Barta's rule for hard-core bosons on a graph of six sites and ten bonds

The bonds ⟨ij⟩ are 1–2, 1–3, 1–4, 2–3, 2–4, 3–5, 3–6, 4–5, 4–6, 5–6. N bosons, at most one to a site, have H = Σ [V nᵢnⱼ + t(bᵢ†bⱼ + bⱼ†bᵢ)]. Does Barta's rule, that E₀ ≥ min Hψ/ψ for positive ψ, apply to the lowest level E₀ of the sector named? Enclose that level.
  (a) N = 2; t = 3; V = 8; even under the site swap (1 2)(3 4)(5 6), even under the site swap (1 5)(2 6)(3 4) and even under the site swap (1 6)(2 5)(3 4)
  (b) N = 2; t = 1; V = 6; even under the site swap (1 2)(3 4)(5 6), even under the site swap (1 5)(2 6)(3 4) and even under the site swap (1 6)(2 5)(3 4)
  (c) N = 2; t = 3; V = −4; even under the site swap (1 2)(3 4)(5 6), even under the site swap (1 5)(2 6)(3 4) and even under the site swap (1 6)(2 5)(3 4)
  (d) N = 2; t = 2; V = 1; even under the site swap (1 2)(3 4)(5 6), even under the site swap (1 5)(2 6)(3 4) and even under the site swap (1 6)(2 5)(3 4)

Bounds are rounded outwards (lower ones down, upper ones up). Percentages come from the rounded numbers as printed.

(a) The amplitudes (with their weights) are ψ₁ on 110000 (2), ψ₂ on 101000 (8), ψ₃ on 100010 (2), ψ₄ on 100001 (2), ψ₅ on 001100 (1). The weight w counts the configurations that share an amplitude, up to a sign. H is symmetric for the squared norm Σ wψ², and ⟨H⟩ = Σ wψ(Hψ)/Σ wψ². Now
  (Hψ)₁ = 8ψ₁ + 12ψ₂
  (Hψ)₂ = 3ψ₁ + 11ψ₂ + 3ψ₃ + 3ψ₄ + 3ψ₅
  (Hψ)₃ = 12ψ₂ + 6ψ₄
  (Hψ)₄ = 12ψ₂ + 6ψ₃
  (Hψ)₅ = 24ψ₂
The rule needs every off-diagonal element of H to be negative or zero. Around ψ₃ → ψ₂ → ψ₄ → ψ₃ the elements are 12, 3, 6. An odd number are positive, and changing the signs of amplitudes keeps the elements' product. So they cannot all be made negative, and the rule does not apply.

For an upper bound, ψ = (2, −3, 3, 3, 10) has Hψ = (−20, 21, −18, −18, −72) and ⟨H⟩ = (−80 − 504 − 108 − 108 − 720)/(8 + 72 + 18 + 18 + 100) = −190/27 ≤ −7.0370. Yet (2, 2, 1, 1, 2) goes to (40, 40, 30, 30, 48), from which the rule would give the false E₀ ≥ 20.

Making every off-diagonal element negative can only lower E₀, as replacing ψ by |ψ| shows, and then the rule holds. That matrix maps (4, 5, 11, 11, 11) to (−28, −56, −126, −126, −120), so E₀ ≥ −126/11 ≥ −11.4546. Completing squares keeps the signs:
  ⟨ψ|H + 36/5|ψ⟩ = (4/5)(10ψ₂ + 3ψ₅)² + (8/95)(19ψ₁ + 15ψ₂)² + (2/5)(10ψ₂ + 6ψ₃ + 5ψ₄)² + (2/55)(10ψ₂ + 11ψ₄)² + (3152/1045)ψ₂² ≥ 0,
so E₀ ≥ −36/5.

Hence −7.2 ≤ E₀ ≤ −7.0370, a gap of 2.3% of the trial energy's depth below the best unsymmetrized configuration (at 0). Numerically (uncertified) E₀ ≈ −7.0738, so the lower bound has 77% of the slack.

(b) Now
  (Hψ)₁ = 6ψ₁ + 4ψ₂
  (Hψ)₂ = ψ₁ + 7ψ₂ + ψ₃ + ψ₄ + ψ₅
  (Hψ)₃ = 4ψ₂ + 2ψ₄
  (Hψ)₄ = 4ψ₂ + 2ψ₃
  (Hψ)₅ = 8ψ₂
Around ψ₃ → ψ₂ → ψ₄ → ψ₃ the elements are 4, 1, 2, so again the rule does not apply.

For an upper bound, ψ = (0, 0, 1, −1, 0) has Hψ = (0, 0, −2, 2, 0) and ⟨H⟩ = (−4 − 4)/(2 + 2) = −2. Yet (2, 2, 1, 1, 1) goes to (20, 19, 10, 10, 16), from which the rule would give the false E₀ ≥ 19/2.

With its off-diagonal elements made negative, H maps (1, 2, 7, 7, 5) to (−2, −6, −22, −22, −16), so E₀ ≥ −16/5 = −3.2. Better,
  ⟨ψ|H + 2|ψ⟩ = 2(4ψ₂ + ψ₅)² + 4(2ψ₁ + ψ₂)² + 4(2ψ₂ + ψ₃ + ψ₄)² + 20ψ₂² ≥ 0,
so E₀ ≥ −2. The bounds meet, so E₀ = −2.

(c) Now
  (Hψ)₁ = −4ψ₁ + 12ψ₂
  (Hψ)₂ = 3ψ₁ − ψ₂ + 3ψ₃ + 3ψ₄ + 3ψ₅
  (Hψ)₃ = 12ψ₂ + 6ψ₄
  (Hψ)₄ = 12ψ₂ + 6ψ₃
  (Hψ)₅ = 24ψ₂
Around ψ₃ → ψ₂ → ψ₄ → ψ₃ the elements are 12, 3, 6, so again the rule does not apply.

For an upper bound, ψ = (6, −5, 3, 3, 9) has Hψ = (−84, 68, −42, −42, −120) and ⟨H⟩ = (−1008 − 2720 − 252 − 252 − 1080)/(72 + 200 + 18 + 18 + 81) = −5312/389 ≤ −13.6555. Yet (1, 2, 3, 3, 3) goes to (20, 28, 42, 42, 48), from which the rule would give the false E₀ ≥ 14.

With its off-diagonal elements made negative, H maps (4, 4, 5, 5, 6) to (−64, −64, −78, −78, −96), so E₀ ≥ −16. Better,
  ⟨ψ|H + 14|ψ⟩ = (4/5)(5ψ₁ + 6ψ₂)² + (2/7)(12ψ₂ + 7ψ₅)² + (4/7)(6ψ₂ + 7ψ₃ + 3ψ₄)² + (32/35)(3ψ₂ + 5ψ₄)² + (184/35)ψ₂² ≥ 0,
so E₀ ≥ −14.

Hence −14 ≤ E₀ ≤ −13.6555, a gap of 3.6% of the trial energy's depth below the best unsymmetrized configuration (at −4). Numerically E₀ ≈ −13.6599, so the lower bound has 99% of the slack.

(d) Now
  (Hψ)₁ = ψ₁ + 8ψ₂
  (Hψ)₂ = 2ψ₁ + 3ψ₂ + 2ψ₃ + 2ψ₄ + 2ψ₅
  (Hψ)₃ = 8ψ₂ + 4ψ₄
  (Hψ)₄ = 8ψ₂ + 4ψ₃
  (Hψ)₅ = 16ψ₂
Around ψ₃ → ψ₂ → ψ₄ → ψ₃ the elements are 8, 2, 4, so again the rule does not apply.

For an upper bound, ψ = (4, −4, 3, 3, 9) has Hψ = (−28, 26, −20, −20, −64) and ⟨H⟩ = (−224 − 832 − 120 − 120 − 576)/(32 + 128 + 18 + 18 + 81) = −1872/277 ≤ −6.7581. Yet (1, 2, 2, 2, 3) goes to (17, 22, 24, 24, 32), from which the rule would give the false E₀ ≥ 32/3.

With its off-diagonal elements made negative, H maps (4, 5, 8, 8, 9) to (−36, −43, −72, −72, −80), so E₀ ≥ −9. Better,
  ⟨ψ|H + 7|ψ⟩ = 16(ψ₁ + ψ₂)² + (1/7)(16ψ₂ + 7ψ₅)² + (2/7)(8ψ₂ + 7ψ₃ + 4ψ₄)² + (4/7)(4ψ₂ + 3ψ₄)² + (30/7)ψ₄² ≥ 0,
so E₀ ≥ −7.

Hence −7 ≤ E₀ ≤ −6.7581, a gap of 3.6% of the trial energy's depth below the best unsymmetrized configuration (at 0). Numerically E₀ ≈ −6.7643, so the lower bound has 97% of the slack.